Closed-walk bounds for the Γ-matrix Kitaev model on a 4/9-depleted simple cubic lattice, K = (3, 3, 2)

Spins 3/2, each with five anticommuting Hermitian matrices Γ that square to 1, sit on an infinite simple cubic lattice with 4/9 of its sites removed. Its 3D cell has five sites (A, B1 to B4), and B3(−1,1,1) is B3 shifted by (−1,1,1) cells. Each cell's eight bonds form three symmetry classes:
class 1, K₁ = 3: A–B1, A–B2, A–B3, A–B4 (making four-arm stars)
class 2, K₂ = 3: B1–B3(−1,1,1), B2–B4(−1,−1,0) (making dimers)
class 3, K₃ = 2: B1–B4(−1,0,0), B2–B3(−1,0,0) (making dimers)
A site uses a different Γ for each of its bonds in H = Σ K ΓᵢΓⱼ. Bound the ground-state energy per site, e, without assuming a flux sector.

Bounds are rounded outwards (lower ones down, upper ones up). Gaps come from the printed bounds.

Kitaev's mapping turns H into free Majorana fermions with conserved bond signs uᵢⱼ = −uⱼᵢ = ±1. For the best signs, e = −⟨|ε|⟩/2, averaged over the eigenvalues ε of Mᵢⱼ = iKuᵢⱼ. Row sums show |ε| ≤ 12. The moments μₙ = ⟨εⁿ⟩ count closed walks, and odd loops cancel against their reverses. Let w₁, w₂, w₃, w₄ be the mean product of iu around these loops, from −1 (π flux) to 1:
w₁: A–B3–B2(1,0,0)–A(1,0,0)–B1(1,0,0)–B4, one hexagon a cell
w₂: A–B1–B4(−1,0,0)–B2(0,1,0)–A(0,1,0)–B3(0,1,0)–B2(1,1,0)–B4, two octagons a cell
w₃: A–B1–B4(−1,0,0)–B2(0,1,0)–A(0,1,0)–B4(0,1,0)–B1(1,1,0)–A(1,1,0)–B2(1,1,0)–B4, four decagons a cell
w₄: A–B3–B1(1,−1,−1)–B4(0,−1,−1)–B2(1,0,−1)–A(1,0,−1)–B1(1,0,−1)–B3(0,1,0)–B2(1,1,0)–B4, one decagon a cell
With ΣK² = 36 at A and 22 at B1,
  μ₂ = 124/5
  μ₄ = 5428/5
  μ₆ = 279112/5 + (3888/5)w₁
  μ₈ = 3079220 + (601344/5)w₁ + (93312/5)w₂
  μ₁₀ = 883940104/5 + 12636000w₁ + 3312576w₂ + 419904w₃ + 104976w₄

Cauchy–Schwarz gives e ≥ −√μ₂/2 ≥ −2.4900. An even polynomial that touches t = |ε| from above at 3 and 7 uses more:
  53361 + 9223t² − 137t⁴ + t⁶ − 42000t = (t − 3)²(t − 7)²(121 + 20t + t²) ≥ 0.
Averaging gives 42000⟨|ε|⟩ ≤ 945933/5 + (3888/5)w₁, which is at most 949821/5, at w₁ = 1. So e ≥ −316607/140000 > −2.2615.

For a trial sector, take u = 1 along each bond as listed, but −1 on A–B4 and A(0,0,1)–B1(0,0,1), repeated by (1,0,0), (0,1,2) and (0,1,0). Then w₁ = −1, w₂ = −1, w₃ = 1 and w₄ = 1, and this sector has μ₄ = 5428/5 and μ₆ = 275224/5. Hölder's inequality gives e ≤ −√(μ₂³/μ₄)/2 ≤ −1.8741, and polynomials under |ε| of degree 8, 12, 16 and 32 give −2.0795, −2.1452, −2.1730 and −2.1945. An uncertified band sum is −2.1973.

Any even polynomial above |ε| on [0, 12] bounds e from below once every loop is given its worst flux. A linear program picks one of each degree, and Sturm's theorem checks it. The last two columns describe the uncertified optimum, and like the gap they use the loop relations.
degree | loop types | e ≥ | with loop relations | relative gap to −2.1945 | touches at t | w₁, w₂, w₃, w₄
2 | 0 | −2.4900 | −2.4900 | 13% | 5.0 | –
4 | 0 | −2.4024 | −2.4024 | 9.5% | 4.6, 12.0 | –
6 | 1 | −2.2581 | −2.2581 | 2.9% | 3.0, 7.4 | 1
8 | 2 | −2.2491 | −2.2491 | 2.5% | 2.8, 7.2, 12.0 | 1, −1
10 | 4 | −2.2249 | −2.2176 | 1.1% | 2.2, 5.5, 7.8 | 1, −0.60, −0.60, 1
12 | 12 | −2.2230 | −2.2150 | 0.93% | 2.1, 5.2, 7.8, 12.0 | 1, −1, −1, 1
14 | 30 | −2.2174 | −2.2044 | 0.45% | 1.7, 4.4, 6.6, 8.0 | 1, −0.85, −0.85, 1
16 | 83 | −2.2173 | −2.2031 | 0.39% | 1.7, 4.2, 6.5, 7.9, 12.0 | 0.74, −0.88, −0.62, 1
18 | 259 | −2.2173 | −2.2003 | 0.26% | 1.7, 3.7, 6.1, 7.3, 7.9 | −0.85, −0.93, 0.92, 0.93
Loops of types 1 and 2 merge into one of type 3, whose sign is their product. That relation requires w₁ − w₂ + w₃ ≤ 1. Without the relations, the optimum at degree 10 has w₁ = 1, w₂ = −1 and w₃ = 1, which makes the left side 3.

The best lower bound is the table's entry for degree 18 with loop relations, from a separate polynomial that isn't printed. So −2.2003 ≤ e ≤ −2.1945. At degree 18 with the loop relations, w₂ ≥ 0.46 would force e ≥ −2.1944, so over 27% of those octagons have π flux. The 0.0058 between the bounds is too wide for this energy argument to fix the sign of w₁, w₂ or w₃. Only w₁, w₂ and w₃ were tested in this way.